Raising a lower bound a few operators at a time: two N–H σ bonds and two lone pairs of hydroxylamine

Hydroxylamine (H₃NO, SMILES NO). Bond lengths in Å: N–H3, N–H4 1.02. We keep 8 electrons in 6 localized RHF/6-31G* orbitals, and freeze the other 10. Filled in the mean field: 1 = σ(N–H3), 2 = σ(N–H4), 3 = sp(N), 4 = p(O). Empty: 5 = σ*(N–H3), 6 = σ*(N–H4).

Let a_p and b_p remove an up and a down electron from orbital p, and E_pq = a_p†a_q + b_p†b_q. Then H = Σ h_pq E_pq + ½ Σ (pq|rs) (E_pq E_rs − δ_qr E_ps) is defined by these rounded integrals, with h_pq = h_qp and (pq|rs) = (qp|rs) = (rs|pq). Any others are set to zero. That can drop small repulsion integrals, apart from their mean field, which we add to h. With that and the rounding, this H is only a model of the active space. Energies are in millihartree.
h11 = −4173, h22 = −4173, h33 = −3939, h44 = −3107, h55 = −3036, h66 = −3036, h12 = −232, h13 = −140, h14 = 48, h15 = −603, h16 = −5, h23 = −140, h24 = −48, h25 = −5, h26 = −603, h35 = 18, h36 = 18, h45 = 17, h46 = −17, h56 = 37
(11|11) = 779, (11|22) = 484, (11|33) = 529, (11|44) = 300, (11|55) = 682, (11|66) = 456, (22|22) = 779, (22|33) = 529, (22|44) = 300, (22|55) = 456, (22|66) = 682, (33|33) = 750, (33|44) = 312, (33|55) = 500, (33|66) = 500, (44|44) = 774, (44|55) = 285, (44|66) = 285, (55|55) = 659, (55|66) = 430, (66|66) = 659
(12|12) = 22, (13|13) = 36, (15|15) = 171, (16|16) = 21, (23|23) = 36, (25|25) = 21, (26|26) = 171, (35|35) = 32, (36|36) = 32, (56|56) = 19
(11|12) = 27, (11|13) = 14, (11|14) = 8, (11|15) = 54, (11|23) = −20, (11|25) = 31, (11|26) = 119, (11|35) = 34, (11|36) = −32, (11|45) = −14, (11|46) = 8, (22|12) = 27, (22|13) = −20, (22|15) = 119, (22|16) = 31, (22|23) = 14, (22|24) = −8, (22|26) = 54, (22|35) = −32, (22|36) = 34, (22|45) = −8, (22|46) = 14, (33|13) = 39, (33|15) = 140, (33|16) = −19, (33|23) = 39, (33|25) = −19, (33|26) = 140, (33|56) = −36, (44|15) = 37, (44|16) = −8, (44|25) = −8, (44|26) = 37, (44|35) = −10, (44|36) = −10, (44|45) = 26, (44|46) = −26, (44|56) = −12, (55|12) = 15, (55|14) = 8, (55|15) = 12, (55|25) = 22, (55|26) = 113, (55|35) = 27, (55|36) = −20, (55|45) = −16, (55|56) = −8, (66|12) = 15, (66|15) = 113, (66|16) = 22, (66|24) = −8, (66|26) = 12, (66|35) = −20, (66|36) = 27, (66|46) = 16, (66|56) = −8
(12|13) = −9, (12|15) = 12, (12|16) = 18, (12|23) = −9, (12|25) = 18, (12|26) = 12, (12|56) = 15, (13|15) = 16, (13|16) = −13, (13|35) = 24, (13|36) = −10, (15|26) = 58, (15|35) = −11, (15|56) = −8, (16|25) = 15, (16|56) = 17, (23|25) = −13, (23|26) = 16, (23|35) = −10, (23|36) = 24, (25|56) = 17, (26|36) = −11, (26|56) = −8, (35|36) = −13

E₀ is the lowest energy of this finite-basis H for 8 electrons with total spin 0. ⟨H⟩ is linear in the moments γ_pq = ⟨E_pq⟩ and Γ(pq|rs) = ⟨E_pq E_rs⟩ − δ_qr γ_ps, the spin-free one- and two-electron reduced density matrices (RDMs). As H is real, we can take the state to be real, with γ_pq = γ_qp and Γ(pq|rs) = Γ(rs|pq) = Γ(qp|sr). Minimizing ⟨H⟩ over all values of the moments that meet a chosen set of necessary conditions is a semidefinite program, and gives a lower bound (the variational 2-RDM method, or bootstrap).

Our operators are the excitations E_pq, the triplet excitations M_pq = √6 b_p†a_q, the singlet pairs S_pq = b_q a_p + b_p a_q, the triplet pairs T_pq = √6 a_q a_p, the hole pairs S† and T†, and c_p = √2 a_p and c†. The square roots only clear fractions. Averaging a state over all directions of its spin leaves γ and Γ unchanged, so we always do so, for trial states too. Then γ and Γ determine the averages of our operators' products. Normal ordering gives
⟨M_pq†M_rs⟩ = 3δ_pr γ_qs − Γ(qp|rs) − 2Γ(qs|rp)
⟨S_pq†S_rs⟩ = Γ(pr|qs) + Γ(ps|qr)
For holes, add 2δ_pq w_rs + 2δ_rs w_pq − δ_ps w_rq − δ_rq w_ps to each Γ(pq|rs), where w = δ − γ.

The N-representability conditions that we impose are:
- Sum rules, two for the number of electrons and one for the total spin: Σ γ_pp = 8, Σ_r Γ(pq|rr) = 7γ_pq and Σ_r Γ(pr|rq) = −2γ_pq.
- Box bounds: 0 ≤ γ_pp ≤ 2, 0 ≤ Γ(pp|qq) ≤ 4, and any other γ is within ±1 and Γ within ±2.
- ⟨A†A⟩ ≥ 0 for each single operator A above.
- The square O†O has ⟨O†O⟩ ≥ 0 for every real combination O of the operators in a chosen basis, so that their moment matrix ⟨A†B⟩ is positive semidefinite. It has a block for each type of operator, and the constant 1 counts as type E. Complete blocks give the P (S, T), Q (S†, T†) and G (E, M) conditions.

This H is small enough to diagonalize, so we do that first. To make a trial state, we take the main kets of the exact lowest state, and optimize and round their amplitudes. This trial state, which we don't normalize, gives an upper bound. In its kets, pq creates the singlet pair a_p†b_q† + a_q†b_p†, and pp creates a_p†b_p†.
ψ = 500|11 22 33 44⟩ − 46|11 33 44 66⟩ − 46|22 33 44 55⟩ − 12|15 26 33 44⟩ − 10|11 22 44 55⟩ − 10|11 22 44 66⟩ − 8|11 23 44 66⟩ − 8|13 22 44 55⟩ − 5|16 25 33 44⟩ + 5|33 44 55 66⟩ + 4|11 22 44 56⟩ − 4|11 33 44 55⟩ − 4|12 33 44 55⟩ − 4|12 33 44 66⟩ − 4|22 33 44 66⟩ + 2|11 22 35 44⟩ + 2|11 22 36 44⟩ − 2|11 24 33 66⟩ + 2|14 22 33 55⟩
Its energy is U ≈ −18112.028, and its correlation energy, counted from its first ket, is 38. The orbitals hold 1.98, 1.98, 2.00, 2.00, 0.02 and 0.02 electrons. By the gap we mean U minus the lower bound, and by a gain or loss a rise or fall of the lower bound. We also solve with complete blocks beforehand, and use that bound and E₀ to judge our progress and decide when to stop.

We start from 67 operators, and add 4 by a quick search that, after each solve, takes the candidate with the highest estimated gain per operator. That gives this basis:
Complete blocks: E, T, T†
Block M: M26, M62
Block S†: S11†, S55†
The bound is then −18130.37.

At each step we look for single operators or small groups that would rule out the current minimizer, and shortlist them, mainly by cheap estimates that use ψ. We try each candidate by solving again, and keep the one that raises the bound most per operator. Those that we show or work through are picked afterwards: the winner, and a sample that favours large gains and violations. Choices are made before rounding, and ties or very near ties are broken arbitrarily. Gains, losses and computed bounds follow from the rounded gaps, so a very small gain or loss shows as zero. Moments, matrix entries, weights and other diagnostics are each rounded from unrounded values, so they can disagree in the last digits, or show as zero when small. Numbers are computed in floating point unless they are called proved. Proved bounds are rounded outwards, and the windows between them come from the printed numbers, as do percentages. By the minimizer we mean the optimal moments, taken near their analytic centre if they aren't unique.

In tables, O combines the new operators, and perhaps some already in the basis, so that its square has a negative average at the minimizer.

Steps 1 to 4, showing only what we keep:
step | gap | add | O | ⟨O†O⟩ | in ψ | gain
1 | 18.34 | S33† | S33† + 0.1 S55† | −0.050 | 0.028 | 2.73
2 | 15.61 | S66† | S33† + 0.1 S66† | −0.025 | 0.028 | 2.67
3 | 12.94 | S22† | S22† + 0.9 S11† + 0.2 S55† | −0.095 | 0.086 | 2.12
4 | 10.82 | M15, M51 | M15 + 0.9 M26 − 0.2 M51 − 0.2 M62 | −0.25 | 0.13 | 4.62

The dual solution is a certificate: it writes ⟨H⟩ as the bound plus nonnegative terms, such as weighted squares. A term's slack is its value in ψ, so the slacks add up to the gap and show where the bound, or ψ, falls short. In a tight certificate, an operator's square can therefore have a large weight only if the operator nearly annihilates ψ. A certificate's split into squares isn't unique, so squares that we quote in different places can come from different splits. If a square averages to −v at the minimizer, forcing it up to zero should raise the bound by about kv²/2, where k is its stiffness. A new operator often gains more than that, since it allows other squares too. One extra solve gives the stiffness of every square: 1/k = gᵀ(∇²Φ)⁻¹g, where g is the gradient of that average with respect to the independent moments, and Φ = −μ Σ log det is the interior-point solver's barrier, summed over the blocks and scalar inequalities, at the central path's point with μ = gap/200.

Step 5. The gap is 6.20. We try 31 candidates, and show 8.
Terms with most slack, taking at most one from each block: the square of E35 − E36 + 0.37 E11 − 0.37 E22 + … with weight 79 has 1.1; the square of S33† + 0.71 S11† + 0.71 S22† + 0.12 S55† + … with weight 48 has 0.45.
The off-diagonal moments that lower the minimizer's energy most, relative to ψ, are Γ(15|33) = −0.012 (0.000 in ψ; coefficient 280 in ⟨H⟩, counting every term with this moment), Γ(26|33) = −0.012 (0.000 in ψ; coefficient 280 in ⟨H⟩) and Γ(11|26) = −0.012 (0.000 in ψ; coefficient 238 in ⟨H⟩).
add | lowest eigenvector of the enlarged matrix | eigenvalue −v | eigenvector's square in ψ | k | kv²/2 | gain
M16 | 0.8 M26 + 0.6 M16 + 0.1 M15 − 0.08 M62 + … | −0.017 | 0.0035 | 690 | 0.10 | 0.13
M36 | 0.7 M26 + 0.6 M36 + 0.3 M15 − 0.06 M62 + … | −0.0086 | 0.0015 | 940 | 0.03 | 0.05
M46 | 0.7 M26 + 0.7 M46 + 0.1 M15 − 0.07 M62 + … | −0.0057 | 0.0015 | 1100 | 0.02 | 0.02
M53 | M15 − 0.2 M26 − 0.09 M51 + 0.019 M53 + … | −0.0022 | 0.0011 | 26000 | 0.06 | 0.12
S11, S55, S66 | 0.8 S55 + 0.5 S66 + 0.1 S11 | −0.023 | 0.019 | 570 | 0.15 | 0.22
S12† | 0.7 S12† + 0.5 S11† + 0.5 S22† + 0.1 S33† + … | −0.017 | 0.0051 | 1400 | 0.20 | 0.19
S23† | 0.7 S23† + 0.5 S33† − 0.3 S11† + 0.3 S22† + … | −0.0077 | 0.00023 | 9800 | 0.29 | 0.40
S56† | S33† − 0.09 S56† + 0.03 S55† + 0.03 S66† + … | −0.014 | 0.011 | 2100 | 0.21 | 0.50
We keep S56†, which puts a singlet pair into σ*(N–H3) and σ*(N–H4).

Step 6. The gap is 5.70. We try 30 candidates, and show 6.
The minimizer has Γ(22|66) = 0.010 (0.005 in ψ) and Γ(26|26) = −0.198 (−0.182 in ψ; coefficient 171 in ⟨H⟩). For A = M26, B = M66 and C = M62,
⟨A†A⟩ = 3γ66 − 2Γ(22|66) − Γ(26|62) = 0.0608
⟨A†B⟩ = −3Γ(26|66) = −0.0100, ⟨B†B⟩ = 3γ66 − 3Γ(66|66) = 0.017
⟨A†C⟩ = −3Γ(26|26) = 0.595, ⟨B†C⟩ = 3γ26 − 3Γ(26|66) = −0.026, ⟨C†C⟩ = 3γ22 − 2Γ(22|66) − Γ(26|62) = 5.91
So O = A + 0.4B − 0.1C has ⟨O†O⟩ = −0.0023, against 0.0036 in ψ.
Adding M66 would give the enlarged matrix the lowest eigenvalue −0.0032, whose eigenvector's square has stiffness 5000, which suggests a gain of 0.03. It gains 0.09.
Other candidates:
add | eigenvector | −v | in ψ | k | kv²/2 | gain
M16 | 0.7 M26 + 0.6 M16 + 0.3 M15 − 0.08 M62 + … | −0.019 | 0.0035 | 650 | 0.12 | 0.17
M46 | 0.7 M26 + 0.7 M46 + 0.1 M15 − 0.07 M62 + … | −0.0060 | 0.0015 | 1100 | 0.02 | 0.03
S12† | 0.7 S12† + 0.5 S11† + 0.5 S22† + 0.06 S55† + … | −0.019 | 0.0034 | 1400 | 0.25 | 0.28
S13† | 0.7 S13† + 0.5 S33† − 0.4 S22† − 0.03 S66† + … | −0.0085 | 0.00036 | 6400 | 0.23 | 0.43
S23† | 0.7 S23† + 0.5 S33† − 0.4 S11† − 0.03 S55† + … | −0.0085 | 0.00036 | 6400 | 0.23 | 0.43
We keep S13†, which puts a singlet pair into σ(N–H3) and sp(N). Since S13† puts an electron into the nearly full sp(N), it nearly annihilates ψ, and its square averages to only 0.0010 there. The new certificate has S13† in the square of S13† + 0.66 S33† − 0.36 S22† + 0.19 S11† + …, with weight 45, and its cross terms with S13† supply −153 of the coefficient −280 of γ13 in ⟨H⟩.

Step 7. The gap is 5.27. We try 30 candidates, and show 7.
The minimizer has Γ(56|56) = −0.014 (0.004 in ψ; coefficient 19 in ⟨H⟩), Γ(11|11) = 1.98, Γ(15|15) = −0.196, Γ(16|16) = −0.05, Γ(55|55) = 0.020 and Γ(66|66) = 0.020. For O = S55 + 0.6 S66 + 0.1 S11,
⟨O†O⟩ = 2Γ(55|55) + 0.72Γ(66|66) + 0.02Γ(11|11) + 2.4Γ(56|56) + 0.4Γ(15|15) + 0.24Γ(16|16) = 0.040 + 0.014 + 0.040 − 0.034 − 0.078 − 0.012 = −0.030, against 0.024 in ψ.
Adding S11, S55 and S66 would give eigenvalue −0.022 and stiffness 630, so we expect 0.15. They gain 0.21.
Other candidates:
add | eigenvector | −v | in ψ | k | kv²/2 | gain
M25 | 0.7 M15 + 0.6 M25 + 0.3 M26 − 0.08 M51 + … | −0.019 | 0.0033 | 660 | 0.12 | 0.18
M53 | M15 − 0.2 M26 − 0.09 M51 + 0.023 M53 + … | −0.0030 | 0.0012 | 33000 | 0.15 | 0.19
S12† | 0.7 S12† + 0.5 S11† + 0.3 S22† − 0.3 S13† + … | −0.020 | 0.0032 | 1400 | 0.28 | 0.31
S23† | 0.7 S23† − 0.4 S11† + 0.4 S33† + 0.4 S13† + … | −0.0094 | 0.00025 | 3900 | 0.17 | 0.37
S26† | 0.6 S26† + 0.6 S33† + 0.4 S13† + 0.2 S11† + … | −0.010 | 0.0024 | 3600 | 0.18 | 0.28
S35† | 0.7 S13† + 0.5 S35† − 0.3 S33† − 0.3 S22† + … | −0.0019 | 0.0018 | 11000 | 0.02 | 0.06
We keep S23†, which puts a singlet pair into σ(N–H4) and sp(N). Since S23† puts an electron into the nearly full sp(N), it nearly annihilates ψ, and its square averages to only 0.0010 there. The new certificate has S23† in the square of S23† + 0.81 S33† + 0.66 S13† + 0.18 S22† + …, with weight 34, and its cross terms with S23† supply −133 of the coefficient −280 of γ23 in ⟨H⟩.

Step 8. The gap is 4.90. We try 29 candidates, and show 12.
(a) The minimizer has Γ(12|55) = 0.009 (0.003 in ψ; coefficient 30 in ⟨H⟩) and Γ(11|55) = 0.010 (0.005 in ψ). For A = M15, B = M25 and C = M51,
⟨A†A⟩ = 3γ55 − 2Γ(11|55) − Γ(15|51) = 0.059
⟨A†B⟩ = −2Γ(12|55) − Γ(15|52) = −0.017, ⟨B†B⟩ = 3γ55 − 2Γ(22|55) − Γ(25|52) = 0.011
⟨A†C⟩ = −3Γ(15|15) = 0.59, ⟨B†C⟩ = −3Γ(15|25) = 0.01, ⟨C†C⟩ = 3γ11 − 2Γ(11|55) − Γ(15|51) = 5.92
So O = A + 0.8B − 0.1C has ⟨O†O⟩ = −0.022, against 0.0060 in ψ.
Adding M25 would give eigenvalue −0.015 and stiffness 780, so we expect 0.09. It gains 0.15.
(b) The minimizer has Γ(56|56) = −0.014 (0.004 in ψ; coefficient 19 in ⟨H⟩), Γ(22|22) = 1.98, Γ(25|25) = −0.05, Γ(26|26) = −0.195, Γ(55|55) = 0.020 and Γ(66|66) = 0.020. For O = S66 + 0.6 S55 + 0.1 S22,
⟨O†O⟩ = 2Γ(66|66) + 0.72Γ(55|55) + 0.02Γ(22|22) + 2.4Γ(56|56) + 0.4Γ(26|26) + 0.24Γ(25|25) = 0.040 + 0.014 + 0.040 − 0.034 − 0.078 − 0.012 = −0.030, against 0.024 in ψ.
Adding S22, S55 and S66 would give eigenvalue −0.022 and stiffness 680, so we expect 0.16. They gain 0.23.
(c) The minimizer has Γ(13|53) = −0.005 (0.000 in ψ; coefficient 48 in ⟨H⟩) and γ55 = 0.026 (0.021 in ψ). For A = S15† and B = S33†,
⟨A†A⟩ = 2 − γ11 − γ55 + Γ(11|55) + Γ(15|51) = 0.0043
⟨A†B⟩ = 2Γ(13|53) = −0.0093, ⟨B†B⟩ = 4 − 4γ33 + 2Γ(33|33) = 0.010
So O = A + 0.7B has ⟨O†O⟩ = −0.0038, against 0.0049 in ψ.
Adding S15† would give eigenvalue −0.0092 and stiffness 3500, so we expect 0.15. It gains 0.23.
Gains from other candidates: M16, M25 and M61 → 0.23; M22 → 0.05; M33 → 0.21; M53 → 0.19; M63 → 0.19; S12† → 0.31; S14† → 0.03; S16† → 0.09; S26† → 0.23.
We keep S12†, which puts a singlet pair into σ(N–H3) and σ(N–H4). To see why S12† and S56† go together, note that S12†|15 26 33 44⟩ = S56†|11 22 33 44⟩ and S12†|16 25 33 44⟩ = S56†|11 22 33 44⟩. In ψ, |15 26 33 44⟩, |16 25 33 44⟩ and |11 22 33 44⟩ have amplitudes −12, −5 and 500, so they cancel in S12† + 0.034 S56†. Its square averages to 0.00065 in ψ, against 0.0030 for S12† alone. The new certificate has S12† in the square of S12† + 0.44 S11† + 0.44 S22† + 0.05 S56† + …, with weight 21, and its cross terms with S12† supply −74 of the coefficient −464 of γ12 in ⟨H⟩.

Step 9. The gap is 4.59. We try 29 candidates, and show 6.
Slack in each block or other part of the certificate, leaving out any that rounds to zero: E 3.22, M 0.38, S† 0.51, T† 0.48.
Off the diagonal, the energy is lowered most by Γ(15|33) = −0.012 (0.000 in ψ; coefficient 280 in ⟨H⟩), Γ(26|33) = −0.012 (0.000 in ψ; coefficient 280 in ⟨H⟩), Γ(11|26) = −0.011 (0.000 in ψ; coefficient 238 in ⟨H⟩) and Γ(15|22) = −0.011 (0.000 in ψ; coefficient 238 in ⟨H⟩).
The minimizer has Γ(22|66) = 0.009 (0.005 in ψ) and Γ(26|26) = −0.194 (−0.182 in ψ; coefficient 171 in ⟨H⟩). For A = M26, B = M66 and C = M62,
⟨A†A⟩ = 3γ66 − 2Γ(22|66) − Γ(26|62) = 0.0582
⟨A†B⟩ = −3Γ(26|66) = −0.0100, ⟨B†B⟩ = 3γ66 − 3Γ(66|66) = 0.017
⟨A†C⟩ = −3Γ(26|26) = 0.582, ⟨B†C⟩ = 3γ26 − 3Γ(26|66) = −0.025, ⟨C†C⟩ = 3γ22 − 2Γ(22|66) − Γ(26|62) = 5.92
So O = A + 0.4B − 0.1C has ⟨O†O⟩ = −0.0023, against 0.0036 in ψ.
Adding M66 would give eigenvalue −0.0043 and stiffness 5000, so we expect 0.05. It gains 0.14.
Other candidates:
add | eigenvector | −v | in ψ | k | kv²/2 | gain
M33 | 0.6 M15 + 0.6 M26 − 0.5 M33 − 0.07 M51 + … | −0.0040 | 0.0022 | 16000 | 0.13 | 0.29
S11, S55, S66 | 0.8 S55 + 0.6 S66 + 0.1 S11 | −0.027 | 0.020 | 950 | 0.35 | 0.35
S22, S55, S66 | 0.8 S66 + 0.6 S55 + 0.1 S22 | −0.027 | 0.020 | 950 | 0.35 | 0.35
S15† | 0.6 S33† + 0.6 S15† + 0.3 S23† + 0.2 S11† + … | −0.0090 | 0.0023 | 4200 | 0.17 | 0.26
S46† | 0.7 S46† − 0.6 S33† − 0.4 S13† + 0.2 S12† + … | −0.0011 | 0.00068 | 24000 | 0.01 | 0.08
We keep M33, which flips the spin in sp(N). The new certificate has M33 in the square of M15 + M26 − 0.64 M33 − 0.11 M62 + …, with weight 50, and its cross terms with M33 supply 57 of the coefficient 280 of Γ(26|33) in ⟨H⟩.

Step 10. The gap is 4.30. We try 29 candidates, and show 8.
The minimizer has Γ(11|36) = 0.024 (0.015 in ψ; coefficient −64 in ⟨H⟩) and γ13 = 0.0051 (0.0033 in ψ; coefficient −280 in ⟨H⟩). For A = S13†, B = S33† and C = S16†,
⟨A†A⟩ = 2 − γ11 − γ33 + Γ(11|33) + Γ(13|31) = 0.0023
⟨A†B⟩ = −2γ13 + 2Γ(13|33) = −0.0034, ⟨B†B⟩ = 4 − 4γ33 + 2Γ(33|33) = 0.0078
⟨A†C⟩ = −γ36 + Γ(11|36) + Γ(13|61) = 0.0046, ⟨B†C⟩ = 2Γ(13|63) = 0.0041, ⟨C†C⟩ = 2 − γ11 − γ66 + Γ(11|66) + Γ(16|61) = 0.014
So O = A + 0.6B − 0.4C has ⟨O†O⟩ = −0.0024, against 0.0036 in ψ.
Adding S16† would give eigenvalue −0.0029 and stiffness 9000, so we expect 0.04. It gains 0.09.
Other candidates:
add | eigenvector | −v | in ψ | k | kv²/2 | gain
M63 | 0.9 M26 − 0.3 M15 − 0.09 M62 + 0.023 M63 + … | −0.0030 | 0.0013 | 33000 | 0.15 | 0.17
S11, S55, S66 | 0.8 S55 + 0.5 S66 + 0.1 S11 | −0.026 | 0.020 | 980 | 0.33 | 0.33
S22, S55, S66 | 0.8 S66 + 0.5 S55 + 0.1 S22 | −0.026 | 0.020 | 980 | 0.33 | 0.33
S15† | 0.6 S15† + 0.5 S33† + 0.4 S23† + 0.3 S22† + … | −0.0071 | 0.0018 | 4200 | 0.11 | 0.18
S26† | 0.6 S26† + 0.5 S33† + 0.4 S13† + 0.3 S11† + … | −0.0071 | 0.0018 | 4200 | 0.11 | 0.18
S35† | 0.6 S35† − 0.5 S23† − 0.5 S22† − 0.3 S33† + … | −0.0019 | 0.0014 | 13000 | 0.02 | 0.06
S46† | 0.7 S46† − 0.5 S13† − 0.5 S33† − 0.2 S11† + … | −0.00093 | 0.00030 | 23000 | 0.01 | 0.05
We keep S15†, which puts a singlet pair into σ(N–H3) and σ*(N–H3).

Step 11. The gap is 4.12. We try 30 candidates, and show 7.
Terms with most slack: the square of E55 + 0.98 E21 − 0.93 E66 − 0.92 E12 + … with weight 40 has 1.0; the square of S33† + 0.68 S22† + 0.67 S11† + 0.14 S15† + … with weight 58 has 0.37; the square of T26† − 0.97 T15† + 0.18 T36† + 0.11 T16† + … with weight 78 has 0.28.
The minimizer has Γ(16|16) = −0.05 (−0.02 in ψ; coefficient 21 in ⟨H⟩) and Γ(15|15) = −0.192 (−0.182 in ψ; coefficient 171 in ⟨H⟩). For A = S11†, B = S14†, C = S55† and D = S66†,
⟨A†A⟩ = 4 − 4γ11 + 2Γ(11|11) = 0.0406
⟨A†B⟩ = −2γ14 + 2Γ(11|14) = 0.0040, ⟨B†B⟩ = 2 − γ11 − γ44 + Γ(11|44) + Γ(14|41) = 0.0003
⟨A†C⟩ = 2Γ(15|15) = −0.383, ⟨B†C⟩ = 2Γ(15|45) = −0.008, ⟨C†C⟩ = 4 − 4γ55 + 2Γ(55|55) = 3.94
⟨A†D⟩ = 2Γ(16|16) = −0.108, ⟨B†D⟩ = 2Γ(16|46) = −0.002, ⟨C†D⟩ = 2Γ(56|56) = −0.03, ⟨D†D⟩ = 4 − 4γ66 + 2Γ(66|66) = 3.94
So O = A − B + 0.1C + 0.03D has ⟨O†O⟩ = −0.0057, against 0.0026 in ψ.
Adding S14† would give eigenvalue −0.0033 and stiffness 1900, so we expect 0.01. It gains 0.02.
Other candidates:
add | eigenvector | −v | in ψ | k | kv²/2 | gain
M32 | 0.7 M26 − 0.5 M33 + 0.4 M15 + 0.3 M32 + … | −0.0011 | 0.0021 | 39000 | 0.02 | 0.08
M53 | 0.9 M15 − 0.3 M26 − 0.09 M51 + 0.022 M53 + … | −0.0028 | 0.0011 | 40000 | 0.16 | 0.17
S11, S55, S66 | 0.8 S55 + 0.6 S66 + 0.09 S11 | −0.026 | 0.020 | 1000 | 0.34 | 0.33
S22, S55, S66 | 0.8 S66 + 0.6 S55 + 0.1 S22 | −0.027 | 0.020 | 1000 | 0.36 | 0.35
S26† | 0.6 S26† + 0.5 S33† + 0.4 S11† + 0.4 S13† + … | −0.0074 | 0.0021 | 4000 | 0.11 | 0.21
S35† | 0.5 S35† − 0.4 S22† + 0.4 S33† + 0.3 S13† + … | −0.0010 | 0.00083 | 10000 | 0.01 | 0.02
We keep S26†, which puts a singlet pair into σ(N–H4) and σ*(N–H4).

Step 12. The gap is 3.91. We try 30 candidates, and show 7.
add | eigenvector | −v | in ψ | k | kv²/2 | gain
M46 | 0.7 M26 + 0.7 M46 + 0.1 M15 − 0.07 M62 + … | −0.0047 | 0.0012 | 1200 | 0.01 | 0.02
M53 | 0.9 M15 − 0.3 M26 − 0.09 M51 + 0.022 M53 + … | −0.0027 | 0.0011 | 40000 | 0.15 | 0.17
M63 | 0.9 M26 − 0.3 M15 − 0.09 M62 + 0.022 M63 + … | −0.0027 | 0.0011 | 40000 | 0.15 | 0.17
S11, S22, S55, S66 | 0.7 S55 + 0.7 S66 + 0.09 S11 + 0.09 S22 | −0.053 | 0.0082 | 710 | 1.0 | 0.70
S11, S55, S66 | 0.8 S55 + 0.6 S66 + 0.09 S11 | −0.026 | 0.020 | 990 | 0.33 | 0.32
S16† | 0.8 S33† + 0.4 S13† − 0.4 S16† − 0.2 S22† + … | −0.0024 | 0.0025 | 8300 | 0.02 | 0.07
S36† | 0.6 S36† + 0.5 S33† − 0.3 S11† − 0.3 S13† + … | −0.0015 | 0.00081 | 8700 | 0.01 | 0.03
We keep S11, S22, S55 and S66. Note that S55|22 33 44 55⟩ = S11|11 22 33 44⟩. These kets have amplitudes −46 and 500 in ψ, so they cancel in S55 + 0.092 S11. Its square averages to 0.0045 in ψ, against 0.038 for S55 alone. The new certificate has S11 in the square of S55 + S66 + 0.11 S11 + 0.11 S22, with weight 13, and its cross terms with S11 supply 5.9 of the coefficient 21 of Γ(16|16) in ⟨H⟩.

Step 13. The gap is 3.21. We try 30 candidates, and show 7.
Slack by part: E 1.88, M 0.37, S 0.18, S† 0.29, T† 0.49.
add | eigenvector | −v | in ψ | k | kv²/2 | gain
M32 | 0.6 M33 − 0.6 M26 − 0.4 M15 − 0.3 M32 + … | −0.0011 | 0.0020 | 35000 | 0.02 | 0.06
M35 | 0.6 M15 + 0.5 M26 + 0.4 M35 − 0.3 M33 + … | −0.0030 | 0.0016 | 3800 | 0.02 | 0.07
M46 | 0.7 M26 + 0.7 M46 + 0.1 M15 − 0.07 M62 + … | −0.0053 | 0.0012 | 1300 | 0.02 | 0.02
M63 | 0.9 M26 − 0.3 M15 − 0.09 M62 + 0.021 M63 + … | −0.0026 | 0.0011 | 40000 | 0.14 | 0.15
S13, S23, S33 | 0.7 S55 + 0.7 S66 + 0.08 S11 + 0.08 S22 + … | −0.012 | 0.0036 | 8900 | 0.64 | 0.47
S33 | 0.7 S55 + 0.7 S66 + 0.08 S11 + 0.04 S33 + … | −0.0068 | 0.0048 | 16000 | 0.37 | 0.22
S35†, S36† | 0.5 S35† + 0.5 S36† + 0.4 S33† − 0.3 S15† + … | −0.0042 | 0.0014 | 8300 | 0.07 | 0.14
We keep S33, which takes a singlet pair from sp(N).

Step 14. The gap is 2.987. We try 29 candidates, and show 9.
Terms with most slack: the square of E12 − E21 + 0.97 E56 − 0.97 E65 + … with weight 23 has 0.6; the square of T15† − T26† − 0.08 T16† + 0.08 T25† + … with weight 78 has 0.29.
add | eigenvector | −v | in ψ | k | kv²/2 | gain
M31 | 0.6 M33 − 0.5 M15 − 0.4 M26 − 0.3 M31 + … | −0.0010 | 0.0020 | 33000 | 0.017 | 0.054
M45 | 0.7 M15 − 0.7 M45 + 0.1 M26 − 0.07 M51 + … | −0.0057 | 0.0012 | 1300 | 0.021 | 0.025
M46 | 0.7 M26 + 0.7 M46 + 0.1 M15 − 0.07 M62 + … | −0.0057 | 0.0012 | 1300 | 0.021 | 0.025
M53 | 0.9 M15 − 0.3 M26 − 0.09 M51 + 0.021 M53 + … | −0.0025 | 0.0010 | 36000 | 0.11 | 0.121
M63 | 0.9 M26 − 0.3 M15 − 0.09 M62 + 0.021 M63 + … | −0.0025 | 0.0010 | 36000 | 0.11 | 0.121
S13 | S55 + 0.2 S66 + 0.1 S11 − 0.04 S13 + … | −0.0036 | 0.0020 | 21000 | 0.14 | 0.124
S15, S23 | 0.9 S66 + 0.4 S15 + 0.09 S22 − 0.07 S55 + … | −0.0058 | 0.0019 | 3200 | 0.054 | 0.155
S23 | S66 + 0.2 S55 + 0.1 S22 − 0.04 S23 + … | −0.0036 | 0.0020 | 21000 | 0.14 | 0.124
S16† | 0.7 S33† + 0.4 S13† − 0.3 S16† − 0.3 S22† + … | −0.0021 | 0.0020 | 12000 | 0.026 | 0.071
We keep S13, which takes a singlet pair from σ(N–H3) and sp(N). The new certificate has S13 in the square of S55 + 0.46 S66 + 0.1 S11 − 0.04 S13 + …, with weight 39, and its cross terms with S13 supply −6.0 of the coefficient −22 of Γ(15|35) in ⟨H⟩.

Steps 15 to 18, showing only what we keep:
step | gap | add | O | ⟨O†O⟩ | in ψ | gain
15 | 2.863 | M63 | M26 − 0.1 M15 − 0.1 M62 + 0.02 M63 | −0.0024 | 0.0012 | 0.131
16 | 2.732 | S35†, S36† | S35† + 0.7 S36† − 0.6 S15† − 0.6 S26† | −0.0060 | 0.0040 | 0.176
17 | 2.556 | S25† | S23† − 0.8 S35† − 0.5 S25† + 0.5 S33† | −0.0033 | 0.0030 | 0.108
18 | 2.448 | S16† | S13† − 0.6 S36† + 0.5 S33† − 0.4 S16† | −0.0024 | 0.0022 | 0.096

With 23 operators added, the bound is −18114.380 and the gap is 2.352. We stop here to keep the program small.

To judge what completing one block would gain, we can add up kv²/2 over the negative eigenvectors that it would have at the last minimizer:
block | lowest eigenvalue | Σ kv²/2 | gain
M | −0.010 | 0.19 | 0.533
S | −0.0056 | 0.12 | 0.215
S† | −0.0048 | 0.050 | 0.098
Completing every block, which gives all of P, Q and G, would leave a gap of 1.644. Adding the T1 and T2 conditions as well, ⟨O†O + OO†⟩ ≥ 0 for every cubic O, would leave 0.233.

The sum-of-squares certificate for the conditions that we chose, rounded to rational numbers and verified in exact arithmetic, proves E₀ ≥ −18114.381. These are some of its main squares:
weight | operator | slack
484 | E15 + 0.17 E26 − 0.17 E55 − 0.15 E11 + … | 0.17
463 | E26 − 0.14 E66 + 0.13 E11 − 0.21 + … | 0.18
145 | S33† + 0.26 S23† + 0.23 S13† + 0.14 S22† + … | 0.08
99 | M26 + 0.24 M15 − 0.11 M33 − 0.1 M62 + … | 0.10
88 | S11† + 0.2 S35† + 0.2 S22† + 0.2 S15† + … | 0.05
66 | S55 + 0.23 S66 + 0.1 S11 − 0.04 S13 + … | 0.10
The sum E11 + E55 counts the electrons in σ(N–H3) and σ*(N–H3) together, and that number fluctuates much less than its parts: its variance is 0.0030 in ψ, against 0.039 for E55 alone.

With the trial state, we have proved −18114.381 ≤ E₀ ≤ −18112.028, a window of 2.353, or 6.2% of ψ's correlation energy. Our earlier diagonalization gave E₀ ≈ −18112.254, so the lower bound is off by 2.127 and the upper by 0.226.